Three-index conditions on a few orbitals: cyanogen chloride (ClCN), (12e, 10o)

The model geometry is linear, with these bond lengths in Å: C–Cl 1.63; C–N 1.16. H is the Coulomb Hamiltonian of 12 electrons in the 10 natural orbitals of a ¹A₁ CASSCF/cc-pVTZ solution, with 9 inner orbitals (7 a₁, 1 b₁, 1 b₂) kept full. This finite model is defined by its integrals in double precision, and its lower bounds say nothing about the continuum.

Orbitals (C2v labels; main atomic weights):
1 (b₁), 2 (b₂): Cl 3pπ
3 (a₁): σ(C–N); N 2p 55%, C 2s 30%
4 (a₁): σ(C–Cl); Cl 3p 54%, C 2p 30%
5 (b₁), 6 (b₂): π(C–N); N 2p 53%, C 2p 45%
7 (b₁), 8 (b₂): π*(C–N); C 2p 50%, N 2p 45%
9 (a₁): σ*(C–Cl, C–N); C 2s 46%, Cl 3p 30%
10 (a₁): σ*(C–Cl, C–N); C 2p 39%, N 2s 17%, N 2p 17%

The determinant Φ with occupations |2222220000⟩ lies at −551.8270 hartree. E is H's lowest singlet eigenvalue, in millihartree (mEh) from there, and −E will be called the correlation energy. On which orbitals must T1 and T2′ be imposed to mend the DQG lower bound?

Energy bounds are rounded outwards (lower ones down, upper ones up). The gaps and percentages that follow come from the printed numbers.

⟨H⟩ is linear in the one- and two-electron density matrices (the moments), so its minimum under conditions that every state obeys is a lower bound, here certified in interval arithmetic. The minimizing moments are called the optimum. With annihilators a, occupations n = a†a and their total N, ⟨B†B⟩ ≥ 0 for any linear combination B of monomials aa (D), a†a† (Q) or a†a (G). For aaa (T1) or a†aa (T2), the three-electron terms cancel in ⟨B†B + BB†⟩ ≥ 0. T2′ is ⟨B†B + CC†⟩ ≥ 0, where C is of type a†aa and B adds single annihilators to it. The moments are spin-invariant, and obey the sum rules ⟨X(N − 12)⟩ = ⟨XS_z⟩ = 0 for X = 1 or a†a.

Full CI (3,588 ¹A₁ functions) gives a state Ψ with the leading weights |2222220000⟩ 0.915, |2222111100⟩ 0.018, |2222022000⟩ 0.015, |2222200200⟩ 0.015, |2212121010⟩ 0.0044, |2212210110⟩ 0.0044 and occupations 1.996, 1.996, 1.979, 1.975, 1.938, 1.938, 0.065, 0.065, 0.032, 0.016. Ψ proves E ≤ −153.908 and is numerically exact, so a lower bound's gap to that is its own slack. DQG gives E ≥ −169.43 in 0.6 s, a gap of 15.522 mEh, or 10% of the correlation energy.

Restricted to k orbitals, T1 and T2′ are matrices with one row for each operator, or k(2k² − k + 1) spin-adapted rows. The DQG optimum, with (uncertified) occupations 1.994, 1.994, 1.975, 1.970, 1.929, 1.929, 0.075, 0.075, 0.039, 0.020, violates them by over 10⁻⁵ on 3 of the 45 pairs, 34 of the 120 triples and 130 of the 210 quadruples of orbitals. An eigenvalue is the least value of a condition's mean square over B with coefficients of norm 1. Each line below adds the conditions on one of the most violated sets to DQG, or on all sets of a size at once, as separate matrices.
orbitals | rows | lowest eigenvalue | E ≥ | DQG gap closed
{9,10} | 14 | −0.00040 | −169.42 | 0.1%
{1,7} | 14 | −0.00032 | −169.43 | 0%
{3,9,10} | 48 | −0.0022 | −169.36 | 0.5%
{4,9,10} | 48 | −0.0018 | −169.36 | 0.5%
{3,4,9} | 48 | −0.0013 | −169.41 | 0.1%
{3,4,9,10} | 116 | −0.0055 | −167.57 | 12%
{3,7,9,10} | 116 | −0.0025 | −169.35 | 0.5%
{3,8,9,10} | 116 | −0.0025 | −169.35 | 0.5%
{3,5,9,10} | 116 | −0.0024 | −169.34 | 0.6%
all pairs | 630 | – | −169.42 | 0.1%
all triples | 5760 | – | −169.25 | 1.2%

Now grow the best of those quadruples, 3 [σ(C–N)], 4 [σ(C–Cl)] and 9, 10 [σ*(C–Cl, C–N)], by adding each time the orbital that exposes the lowest eigenvalue. The DQG optimum violates T1 on the set. Take B₁ = a₁₀↑a₉↑a₃↑ and B₂ = a₁₀↑a₉↑a₄↑ (braces are anticommutators).
rounded mean of | Ψ | DQG
{B₁†, B₁} = n₃↑n₉↑n₁₀↑ + (1−n₃↑)(1−n₉↑)(1−n₁₀↑) = 1 − n₃↑ − n₉↑ − n₁₀↑ + n₃↑n₉↑ + n₃↑n₁₀↑ + n₉↑n₁₀↑ | 0.0018 | 0.0026
{B₂†, B₂} = n₄↑n₉↑n₁₀↑ + (1−n₄↑)(1−n₉↑)(1−n₁₀↑) | 0.0007 | −0.0003
{B₁†, B₂} = [n₉↑n₁₀↑ − (1−n₉↑)(1−n₁₀↑)]a†₃↑a₄↑ = −(1 − n₉↑ − n₁₀↑)a†₃↑a₄↑ | −0.0008 | −0.0024
The last column's −0.0003 for B₂ is already impossible, and the cross term makes it worse. For B = B₁ + B₂, ⟨B†B + BB†⟩ = 0.0026 − 0.0003 − 2×0.0024 = −0.0025, against 0.0009 in Ψ.
The DQG optimum violates T2′ on the set. Take B₁ = a†₄↓a₁₀↑a₉↑, B₂ = a†₉↓a₁₀↑a₄↑ and B₃ = a†₉↓a₁₀↑a₃↑.
rounded mean of | Ψ | DQG
{B₁†, B₁} = (1−n₄↓)n₉↑n₁₀↑ + n₄↓(1−n₉↑)(1−n₁₀↑) = n₄↓ − n₄↓n₉↑ − n₄↓n₁₀↑ + n₉↑n₁₀↑ | 0.9723 | 0.9744
{B₂†, B₂} = n₄↑(1−n₉↓)n₁₀↑ + (1−n₄↑)n₉↓(1−n₁₀↑) | 0.0082 | 0.0076
{B₃†, B₃} = n₃↑(1−n₉↓)n₁₀↑ + (1−n₃↑)n₉↓(1−n₁₀↑) | 0.0048 | 0.0048
{B₁†, B₂} = −[n₁₀↑ + (1−n₁₀↑)]a†₉↑a†₉↓a₄↓a₄↑ = −a†₉↑a†₉↓a₄↓a₄↑ | 0.0670 | 0.0723
{B₁†, B₃} = −[n₁₀↑ + (1−n₁₀↑)]a†₉↑a†₉↓a₄↓a₃↑ = −a†₉↑a†₉↓a₄↓a₃↑ | −0.0073 | 0.0093
{B₂†, B₃} = [(1−n₉↓)n₁₀↑ − n₉↓(1−n₁₀↑)]a†₄↑a₃↑ = −(n₉↓ − n₁₀↑)a†₄↑a₃↑ | −0.0033 | −0.0040
For B = B₁ − 9B₂ − 7B₃, the last column gives ⟨B†B + BB†⟩ = 0.9744 + 81×0.0076 + 49×0.0048 − 18×0.0723 − 14×0.0093 − 126×0.0040 = −0.1104, against 0.3521 in Ψ. With 116 rows on {3,4,9,10} (0.5 s), E ≥ −167.57: 12% of the DQG gap is closed.

Adding orbital 1, 2, 5, 6, 7 or 8 would expose an eigenvalue of −0.0014, −0.0014, −0.0015, −0.0015, −0.0015 or −0.0015, so 5 [π(C–N)] is next. The previous optimum violates T1 on the enlarged set. Take B₁ = a₉↑a₅↑a₃↑, B₂ = a₁₀↑a₅↑a₄↑ and B₃ = a₁₀↑a₅↑a₃↑.
rounded mean of | Ψ | optimum
{B₁†, B₁} = n₃↑n₅↑n₉↑ + (1−n₃↑)(1−n₅↑)(1−n₉↑) = 1 − n₃↑ − n₅↑ − n₉↑ + n₃↑n₅↑ + n₃↑n₉↑ + n₅↑n₉↑ | 0.00971 | 0.00705
{B₂†, B₂} = n₄↑n₅↑n₁₀↑ + (1−n₄↑)(1−n₅↑)(1−n₁₀↑) | 0.00342 | 0.00604
{B₃†, B₃} = n₃↑n₅↑n₁₀↑ + (1−n₃↑)(1−n₅↑)(1−n₁₀↑) | 0.00449 | 0.00531
{B₁†, B₂} = [n₅↑ + (1−n₅↑)]a†₃↑a†₉↑a₁₀↑a₄↑ = a†₃↑a†₉↑a₁₀↑a₄↑ | 0.00013 | 0.00029
{B₁†, B₃} = [n₃↑n₅↑ − (1−n₃↑)(1−n₅↑)]a†₉↑a₁₀↑ = −(1 − n₃↑ − n₅↑)a†₉↑a₁₀↑ | 0.00466 | 0.00501
{B₂†, B₃} = [n₅↑n₁₀↑ − (1−n₅↑)(1−n₁₀↑)]a†₄↑a₃↑ = −(1 − n₅↑ − n₁₀↑)a†₄↑a₃↑ | −0.00165 | −0.00337
For B = 2B₁ − 2B₂ − 3B₃, the last column gives ⟨B†B + BB†⟩ = 4×0.00705 + 4×0.00604 + 9×0.00531 − 8×0.00029 − 12×0.00501 − 12×0.00337 = −0.00273, against 0.01617 in Ψ.
The previous optimum violates T2′ on the enlarged set. Take B₁ = a†₃↓a₉↑a₅↑, B₂ = a†₅↓a₁₀↑a₄↑, B₃ = a†₅↓a₉↑a₄↑ and B₄ = a†₅↓a₉↑a₃↑, with {B₁†, B₂} = 0.
rounded mean of | Ψ | optimum
{B₁†, B₁} = (1−n₃↓)n₅↑n₉↑ + n₃↓(1−n₅↑)(1−n₉↑) = n₃↓ − n₃↓n₅↑ − n₃↓n₉↑ + n₅↑n₉↑ | 0.02815 | 0.02908
{B₂†, B₂} = n₄↑(1−n₅↓)n₁₀↑ + (1−n₄↑)n₅↓(1−n₁₀↑) | 0.00917 | 0.00823
{B₃†, B₃} = n₄↑(1−n₅↓)n₉↑ + (1−n₄↑)n₅↓(1−n₉↑) | 0.00596 | 0.00546
{B₄†, B₄} = n₃↑(1−n₅↓)n₉↑ + (1−n₃↑)n₅↓(1−n₉↑) | 0.00397 | 0.00420
{B₁†, B₃} = [n₉↑ + (1−n₉↑)]a†₅↑a†₅↓a₄↑a₃↓ = a†₅↑a†₅↓a₄↑a₃↓ | 0.00082 | 0.00146
{B₁†, B₄} = −[n₉↑ + (1−n₉↑)]a†₅↑a†₅↓a₃↓a₃↑ = −a†₅↑a†₅↓a₃↓a₃↑ | −0.00289 | −0.00479
{B₂†, B₃} = [n₄↑(1−n₅↓) − (1−n₄↑)n₅↓]a†₁₀↑a₉↑ = (n₄↑ − n₅↓)a†₁₀↑a₉↑ | −0.00536 | −0.00597
{B₂†, B₄} = [(1−n₅↓) + n₅↓]a†₄↑a†₁₀↑a₉↑a₃↑ = a†₄↑a†₁₀↑a₉↑a₃↑ | 0.00013 | 0.00029
{B₃†, B₄} = [(1−n₅↓)n₉↑ − n₅↓(1−n₉↑)]a†₄↑a₃↑ = −(n₅↓ − n₉↑)a†₄↑a₃↑ | 0.00112 | 0.00221
For B = B₁ − 3B₂ − 4B₃ + 3B₄, the last column gives ⟨B†B + BB†⟩ = 0.02908 + 9×0.00823 + 16×0.00546 + 9×0.00420 − 8×0.00146 − 6×0.00479 − 24×0.00597 − 18×0.00029 − 24×0.00221 = −0.01365, against 0.06001 in Ψ. With 230 rows on {3,4,5,9,10} (0.7 s), E ≥ −167.35: 13% of the DQG gap is closed.

Adding orbital 1, 2, 6, 7 or 8 would expose an eigenvalue of −0.0016, −0.0012, −0.0024, −0.0061 or −0.0016, so 7 [π*(C–N)] is next. The previous optimum violates T1 on the enlarged set. Take B₁ = a₅↑a₃↓a₃↑ and B₂ = a₇↓a₇↑a₅↑.
rounded mean of | Ψ | optimum
{B₁†, B₁} = n₃↑n₃↓n₅↑ + (1−n₃↑)(1−n₃↓)(1−n₅↑) = 1 − n₃↑ − n₃↓ − n₅↑ + n₃↑n₃↓ + n₃↑n₅↑ + n₃↓n₅↑ | 0.9553 | 0.9534
{B₂†, B₂} = n₅↑n₇↑n₇↓ + (1−n₅↑)(1−n₇↑)(1−n₇↓) | 0.0013 | 0.0002
{B₁†, B₂} = [n₅↑ + (1−n₅↑)]a†₃↑a†₃↓a₇↓a₇↑ = a†₃↑a†₃↓a₇↓a₇↑ | −0.0145 | −0.0265
In the last column the cross term's size exceeds the Cauchy–Schwarz limit √(0.9534×0.0002) = 0.0138. For B = B₁ + 24B₂, ⟨B†B + BB†⟩ = 0.9534 + 576×0.0002 − 48×0.0265 = −0.2034, against 1.0081 in Ψ.
The previous optimum violates T2′ on the enlarged set. Take B₁ = a†₅↓a₄↑a₃↓, B₂ = a†₅↑a₄↑a₃↑, B₃ = a†₇↓a₉↓a₄↑ and B₄ = a†₇↑a₉↑a₄↑.
rounded mean of | Ψ | optimum
{B₁†, B₁} = n₃↓n₄↑(1−n₅↓) + (1−n₃↓)(1−n₄↑)n₅↓ = n₅↓ + n₃↓n₄↑ − n₃↓n₅↓ − n₄↑n₅↓ | 0.0296 | 0.0314
{B₂†, B₂} = n₃↑n₄↑(1−n₅↑) + (1−n₃↑)(1−n₄↑)n₅↑ | 0.0296 | 0.0297
{B₃†, B₃} = n₄↑(1−n₇↓)n₉↓ + (1−n₄↑)n₇↓(1−n₉↓) | 0.0097 | 0.0064
{B₄†, B₄} = n₄↑(1−n₇↑)n₉↑ + (1−n₄↑)n₇↑(1−n₉↑) | 0.0082 | 0.0049
{B₁†, B₂} = −[n₄↑ + (1−n₄↑)]a†₃↓a†₅↑a₅↓a₃↑ = −a†₃↓a†₅↑a₅↓a₃↑ | 0.0024 | 0.0031
{B₁†, B₃} = −[n₄↑ + (1−n₄↑)]a†₃↓a†₇↓a₉↓a₅↓ = −a†₃↓a†₇↓a₉↓a₅↓ | −0.0109 | −0.0120
{B₁†, B₄} = −[n₄↑ + (1−n₄↑)]a†₃↓a†₇↑a₉↑a₅↓ = −a†₃↓a†₇↑a₉↑a₅↓ | −0.0046 | −0.0047
{B₂†, B₃} = −[n₄↑ + (1−n₄↑)]a†₃↑a†₇↓a₉↓a₅↑ = −a†₃↑a†₇↓a₉↓a₅↑ | −0.0046 | −0.0047
{B₂†, B₄} = −[n₄↑ + (1−n₄↑)]a†₃↑a†₇↑a₉↑a₅↑ = −a†₃↑a†₇↑a₉↑a₅↑ | −0.0109 | −0.0120
{B₃†, B₄} = −[n₄↑ + (1−n₄↑)]a†₇↑a†₉↓a₉↑a₇↓ = −a†₇↑a†₉↓a₉↑a₇↓ | 0.0020 | 0.0011
For B = B₁ + B₂ + 2B₃ + 3B₄, the last column gives ⟨B†B + BB†⟩ = 0.0314 + 0.0297 + 4×0.0064 + 9×0.0049 + 2×0.0031 − 4×0.0120 − 6×0.0047 − 4×0.0047 − 6×0.0120 + 12×0.0011 = −0.0168, against 0.0456 in Ψ. With 402 rows on {3,4,5,7,9,10} (1.3 s), E ≥ −165.08: 28% of the DQG gap is closed.

Adding orbital 1, 2, 6 or 8 would expose an eigenvalue of −0.0023, −0.0011, −0.0019 or −0.0017, so 1 [Cl 3pπ] is next. With 644 rows on {1,3,4,5,7,9,10} (2.0 s), E ≥ −164.23: 34% of the DQG gap is closed.

Adding orbital 2, 6 or 8 would expose an eigenvalue of −0.0015, −0.0019 or −0.0017, so 6 [π(C–N)] is next. With 968 rows on {1,3,4,5,6,7,9,10} (2.5 s), E ≥ −162.95: 42% of the DQG gap is closed.

Adding orbital 2 or 8 would expose an eigenvalue of −0.0015 or −0.0066, so 8 [π*(C–N)] is next. With 1,386 rows on {1,3,4,5,6,7,8,9,10} (5.4 s), E ≥ −158.05: 73% of the DQG gap is closed.

Orbital 2 [Cl 3pπ] comes last. With 1,910 rows on {1,2,3,4,5,6,7,8,9,10} (12 s), E ≥ −155.048: 93% of the DQG gap is closed, and 1.140 mEh (0.74% of the correlation energy) is left.

So 9 of the 10 orbitals, with 73% of the rows, bring 79% of what all 10 gain.